Choosing moments to bound the energy of a seven-site cluster with nine bonds in the Hubbard model

The seven sites have one orbital each, and the nine bonds are 1–2–3–4–5–6, 1–4, 1–5, 3–5 and 4–7. The Hamiltonian is H = −Σ tᵢⱼhᵢⱼ + U Σ nᵢ↑nᵢ↓, where hᵢⱼ = Σσ (c†ᵢσ cⱼσ + h.c.) hops along a bond. The hopping tᵢⱼ is −0.5 on 4–5, and −1 on the other bonds, with U = 3.

E₀ is the lowest energy of this finite lattice model with seven electrons. Which of 11 families of constraints raise a lower bound on it most cheaply?

Bounds are rounded outwards (lower ones down, upper ones up). Unless stated otherwise, gaps and percentages come from the printed numbers.

The one-electron levels are −2.421, −1.281, −0.482, 0, 0.614, 0.781 and 2.789, so seven free electrons leave an open shell, with one in the orbital at 0, at a total of −8.37. With the interaction, the best determinant found gives E₀ ≤ −4.14509, and a Lanczos vector of spin 1/2 over 1225 determinants gives E₀ ≤ −4.73911. Their difference, 0.59402, serves as the correlation energy.

A ground state chosen with total Sᶻ = ½ makes the matrix ⟨A†B⟩ positive semidefinite for A, B in any list of operators, and has ⟨A†(Σnᵢ − 7)⟩ = ⟨A†(Sᶻ − ½)⟩ = 0, so the least ⟨H⟩ under these conditions is a lower bound. The first list has 1, cᵢσ, nᵢ, nᵢ↑nᵢ↓, cᵢ↑cᵢ↓, the spins Sᵢ and their adjoints. Averaging over the four permutations of the sites that preserve H leaves 133 unknown moments, and the bound is −8.35769. No state has the optimal moments found. They make site 4 empty, single and double with probabilities p₀ = 0.000, p₁ = 1.000 and p₂ = 0.000, for which Cauchy–Schwarz limits √(⟨h₁₄⟩² + ⟨h₃₄⟩² + ⟨h₄₅⟩² + ⟨h₄₇⟩²) to √(8p₁)(√p₀ + √p₂) = 0.00, yet they have √(0.624² + 0.624² + 0.348² + 1.743²) = 1.98.

At site 1 the equations of motion are
  [c₁↑, H] = c₂↑ + c₄↑ + c₅↑ + 3n₁↓c₁↑,
  [n₁↓c₁↑, H] = 3n₁↓c₁↑ + (n₁↓c₂↑ − S⁻₁c₂↓ + c†₂↓c₁↑c₁↓) + (n₁↓c₄↑ − S⁻₁c₄↓ + c†₄↓c₁↑c₁↓) + (n₁↓c₅↑ − S⁻₁c₅↓ + c†₅↓c₁↑c₁↓).
They suggest some of these 11 candidates, each taken together with adjoints, spin-rotated images and i ↔ j:
- Hubbard operators: nᵢ↓cᵢ↑ on the 7 sites
- singlet pairs: cᵢ↑cⱼ↓ − cᵢ↓cⱼ↑ on the 9 bonds
- triplet pairs: cᵢ↑cⱼ↑ on the 9 bonds
- spin-dressed electrons: Sᶻᵢcⱼ↑ + S⁻ᵢcⱼ↓ on the 9 bonds
- charge-dressed electrons: nᵢcⱼ↑ on the 9 bonds
- pair-dressed holes: c†ⱼ↓cᵢ↑cᵢ↓ on the 9 bonds
- assisted hops: Σσ (nᵢ,−σ − ½)c†ᵢσ cⱼσ on the 9 bonds
- spin-dressed Hubbard operators: Sᶻᵢ(nⱼ↓ − ½)cⱼ↑ + S⁻ᵢ(nⱼ↑ − ½)cⱼ↓ on the 9 bonds
- distant spin dressings: Sᶻᵢcₖ↑ + S⁻ᵢcₖ↓ on the 9 pairs i, k two bonds apart
- two-site density matrices: ρ ⪰ 0 on the 9 bonds
- three-site density matrices: ρ ⪰ 0 on the 15 connected triples

Each round tries every candidate left. The table gives the share of the remaining gap that it closes, and in brackets the moments that it adds. Of those that close at least 2% and a third of the round's largest share, the best per added moment is kept. A row ends when its family is kept. We stop after six rounds. Figures for sets whose bounds aren't printed use unrounded values.

candidate | round 1 | round 2 | round 3 | round 4 | round 5 | round 6
Hubbard operators | 86% (54) | 75% (32)
singlet pairs | 53% (35) | 28% (28) | 0% (28) | 0% (28) | 0% (28) | 0% (28)
triplet pairs | 0% (56) | 6% (49) | 0% (49) | 0% (49) | 0% (49) | 0% (49)
spin-dressed electrons | 0% (172) | 34% (150) | 70% (203)
charge-dressed electrons | 61% (159) | 32% (137) | 17% (187) | 14% (268) | 12% (344) | 13% (447)
pair-dressed holes | 51% (141) | 18% (127) | 12% (183) | 13% (268) | 11% (345) | 14% (436)
assisted hops | 52% (208) | 26% (186) | 0% (182) | 0.1% (176) | 0.1% (157) | 0.4% (135)
spin-dressed Hubbard operators | 1% (196) | 14% (174) | 20% (203) | 33% (257) | 36% (355)
distant spin dressings | 0% (177) | 8% (177) | 48% (210) | 52% (348)
two-site density matrices | 45% (22)
three-site density matrices | 73% (827) | 50% (805) | 33% (783) | 30% (656) | 14% (600) | 24% (491)

round | added | moments | largest block | seconds for the kept set | E₀ ≥ | gap/correlation energy
1 | two-site density matrices | 155 | 11 | 0.1 | −6.72454 | 334%
2 | Hubbard operators | 187 | 11 | 0.1 | −5.24402 | 85%
3 | spin-dressed electrons | 390 | 15 | 0.3 | −4.89006 | 25%
4 | distant spin dressings | 738 | 22 | 0.8 | −4.81211 | 12%
5 | spin-dressed Hubbard operators | 1093 | 29 | 1.7 | −4.78584 | 7.9%
6 | three-site density matrices | 1584 | 29 | 4.4 | −4.77440 | 5.9%

The spin-dressed electrons work together with the two-site density matrices: they raise the bound by under 0.001 in round 1, but by 0.675 in round 2. Once the two-site density matrices are in, the gain from pair-dressed holes falls from 1.849 to 0.358. Leaving one family out of the final set multiplies its gap by 1.00 (two-site density matrices), 7.2 (Hubbard operators), 3.0 (spin-dressed electrons), 1.91 (distant spin dressings), 1.78 (spin-dressed Hubbard operators) and 1.32 (three-site density matrices).

Here are some uncertified moments of the optima found, beside the symmetry-averaged trial state's. Some spin correlations are left out.

moment | round 1 | round 2 | round 6 | trial state
⟨n₁⟩ | 1.002 | 1.005 | 1.010 | 1.009
⟨n₂⟩ | 0.995 | 0.990 | 0.994 | 0.992
⟨n₄⟩ | 1.026 | 1.011 | 1.009 | 1.009
⟨n₆⟩ | 0.975 | 0.989 | 0.984 | 0.986
⟨n₁↑n₁↓⟩ | 0.037 | 0.091 | 0.116 | 0.116
⟨n₂↑n₂↓⟩ | 0.035 | 0.080 | 0.111 | 0.115
⟨n₄↑n₄↓⟩ | 0.099 | 0.133 | 0.145 | 0.145
⟨n₆↑n₆↓⟩ | 0.074 | 0.071 | 0.093 | 0.096
⟨h₁₂⟩ | −0.861 | −0.883 | −0.925 | −0.938
⟨h₁₄⟩ | −0.772 | −0.677 | −0.605 | −0.588
⟨h₄₅⟩ | −0.613 | −0.379 | −0.260 | −0.258
⟨h₄₇⟩ | −1.483 | −1.300 | −1.418 | −1.432
⟨S₁·S₂⟩ | – | – | −0.273 | −0.270
⟨S₁·S₄⟩ | – | – | −0.103 | −0.099
⟨S₄·S₅⟩ | – | – | 0.016 | 0.009
⟨S₄·S₇⟩ | – | – | −0.461 | −0.469

The mean occupations per one-electron orbital, each rounded on its own, are:

level | round 1 | round 2 | round 6 | trial state
−2.421 | 1.993 | 1.954 | 1.917 | 1.911
−1.281 | 1.995 | 1.836 | 1.826 | 1.825
−0.482 | 1.931 | 1.511 | 1.674 | 1.690
0.000 | 0.955 | 0.979 | 1.000 | 1.000
0.614 | 0.052 | 0.417 | 0.310 | 0.293
0.781 | 0.005 | 0.274 | 0.200 | 0.203
2.789 | 0.069 | 0.028 | 0.074 | 0.078

With the multipliers checked in interval arithmetic, the families kept give −4.77440 ≤ E₀ ≤ −4.73911. For other values of U, here is the bracket with the first list and Hubbard operators, and the share of it that one more family closes.

U | −8 | −2 | 1 | 2 | 4 | 8 | 16
E₀ ≤ | −27.939 | −12.184 | −6.885 | −5.683 | −4.012 | −2.402 | −1.290
E₀ ≥ | −29.264 | −12.744 | −6.996 | −6.006 | −4.646 | −3.120 | −1.810
singlet pairs | 0% | 0% | 0% | 0% | 0% | 0% | 0%
triplet pairs | 0% | 0% | 0% | 0% | 0% | 0% | 0%
spin-dressed electrons | 16% | 16% | 67% | 69% | 70% | 72% | 75%
charge-dressed electrons | 36% | 35% | 36% | 22% | 15% | 13% | 12%
pair-dressed holes | 26% | 25% | 20% | 12% | 7% | 5% | 3%
assisted hops | 12% | 0% | 0% | 0% | 0% | 0.3% | 3%
spin-dressed Hubbard operators | 7% | 5% | 10% | 13% | 18% | 37% | 67%
distant spin dressings | 14% | 26% | 59% | 54% | 44% | 30% | 16%
two-site density matrices | 24% | 14% | 0.5% | 0.4% | 1% | 2% | 3%
three-site density matrices | 58% | 45% | 33% | 34% | 35% | 44% | 50%